34 + 12 unequal charges on the sphere S⁵ with the Coulomb repulsion 1/r

46 classical particles lie on the unit sphere in ℝ⁶: 34 of kind A with charge q = 1 and 12 of kind B with charge q = 4. A pair at chord distance r has the energy qq′ times 1/r. Enclose the lowest total energy E₀.

Bounds are rounded outwards (lower ones down, upper ones up). Unless stated otherwise, gaps come from the printed bounds, and shares of the gap are rounded so that they add up.

With t = x·y = 1 − r²/2, two unit charges have f(t) = 1/(2 − 2t)^(1/2). The zonal polynomials of S⁵ are P₁ = t, P₂ = (6t² − 1)/5, P₃ = (8t³ − 3t)/5, P₄ = (80t⁴ − 48t² + 3)/35, … By the addition theorem, Σ_ij z_i z_j P_k(t_ij) ≥ 0 for any weights z.

First take z = q. Then any h = Σ c_k P_k ≤ f with c₁, c₂, … ≥ 0 gives E₀ ≥ [6724c₀ − 226h(1)]/2, as Σq = 82 and Σq² = 226. That is the Delsarte–Yudin problem for M = 3362/113 ≈ 29.752 equal particles. If their low multipoles vanished, a particle's partners would have Σ t^j = M⟨t^j⟩ − 1, with the uniform average ⟨t^j⟩, that is −1, 3.9587, −1, 0.8595, −1, … The best h of degree m touches f at the nodes t of their Gauss or Radau rule, with weights w, and proves 113 Σ w f. The table uses the unrounded t and w.
m | t (w) | f(t) | lower bound
1 | −0.035 (28.75) | 0.6951 | 2258
2 | −1 (3.67), 0.107 (25.08) | 0.5000, 0.7481 | 2327.6
3 | −0.487 (11.51), 0.267 (17.24) | 0.5799, 0.8260 | 2363.45
4 | −1 (0.27), −0.450 (11.86), 0.278 (16.62) | 0.5000, 0.5872, 0.8320 | 2364.71

A single h touches f at the same t for all pairs, whatever their charges. Instead give pairs of the kinds a and b their own h_ab = c_ab + Σ G_k[a, b] P_k ≤ f. If the matrices G_k are positive semidefinite, each multipole term T_k = ½ Σ_ij q_i q_j G_k[a_i, a_j] P_k(t_ij) is nonnegative, and E is a constant plus Σ_pairs qq′(f − h_ab) + Σ T_k. A certificate of degree 4, checked in interval arithmetic, is
h_AA = 0.7636 + 0.4719 P₁ + 0.3425 P₂ + 0.2294 P₃ + 0.0951 P₄
h_AB = 0.75922 + 0.4421 P₁ + 0.2844 P₂ + 0.1453 P₃ + 0.0343 P₄
h_BB = 0.75277 + 0.4142 P₁ + 0.2362 P₂ + 0.0921 P₃ + 0.0124 P₄
The G_k pass an exact positivity test, with determinants 8.6×10⁻⁶, 1.5×10⁻⁵, 1.6×10⁻⁵, 2.8×10⁻⁶. The constant is qq′c_ab for each pair, less ½q² Σ_k G_k[a, a] for each particle:
E₀ ≥ 561 × 0.7636 + 1632 × 0.75922 + 1056 × 0.75277 − 17 × 1.1389 − 96 × 0.7549 = 2370.52006.

Semidefinite programs give the best certificates. The middle columns are the dual optimum's nearest shell with at least 0.05 partners, as t (partners), and are uncertified.
degree | A around A | A around B | B around B | lower bound | seconds
1 | 0.009 (33) | −0.029 (34) | −0.068 (11) | 2259 | 0.07
2 | 0.181 (29.29) | 0.117 (28.72) | 0.048 (10.02) | 2328.7 | 0.1
4 | 0.498 (12.51) | 0.295 (19.96) | 0.132 (7.87) | 2370.59 | 0.2
5 | 0.506 (13.9) | 0.319 (14.96) | 0.139 (9.19) | 2371.90 | 0.2
6 | 0.506 (14.29) | 0.325 (13.84) | 0.147 (9.27) | 2372.23 | 0.3
10 | 0.506 (14.29) | 0.325 (13.84) | 0.147 (9.27) | 2372.23 | 0.5
18 | 0.506 (14.29) | 0.325 (13.84) | 0.147 (9.27) | 2372.23 | 0.9

The best of 800 numerical descents has its nearest pairs in these ranges (up to four in a row).
pairs | t (partners) | energy of all such pairs
A around A | 0.61 to 0.38 (10.76), 0.27 to 0.21 (0.82), 0.12 to −0.43 (16.94), −0.5 to −0.52 (0.94) | 424.40
A around B | 0.43 to 0.27 (17), −0.01 to −0.11 (1.33), −0.2 to −0.36 (10.33), −0.47 to −0.53 (3.67) | 1209.03
B around B | 0.21 to 0.08 (7.67), −0.52 (1.33), −0.65 to −0.72 (2) | 739.96
So 2372.23 ≤ E₀ ≤ 2373.39. Relative to the correlation energy (the 148.1 saved over random positions), the gap is 5.9% with a single h of degree 4, and with matrices 77% at degree 1, 30% at 2, 1.9% at 4, 1.0% at 5, 0.78% at 6, 0.78% at 10 and 0.78% at 18.

From unrounded values, the last gap comes from f − h on AB pairs (30%), T₆ (19%), f − h on AA pairs (12%), T₃ (12%) and other terms, each no larger (27% in all). In the degree-18 certificate, the top eigenvectors of G₁, G₂, …, times the charges, weight a B 3.7, 3.16, 2.29, 1.09, −0.27, −1.62 times as much as an A, against the charge ratio 4.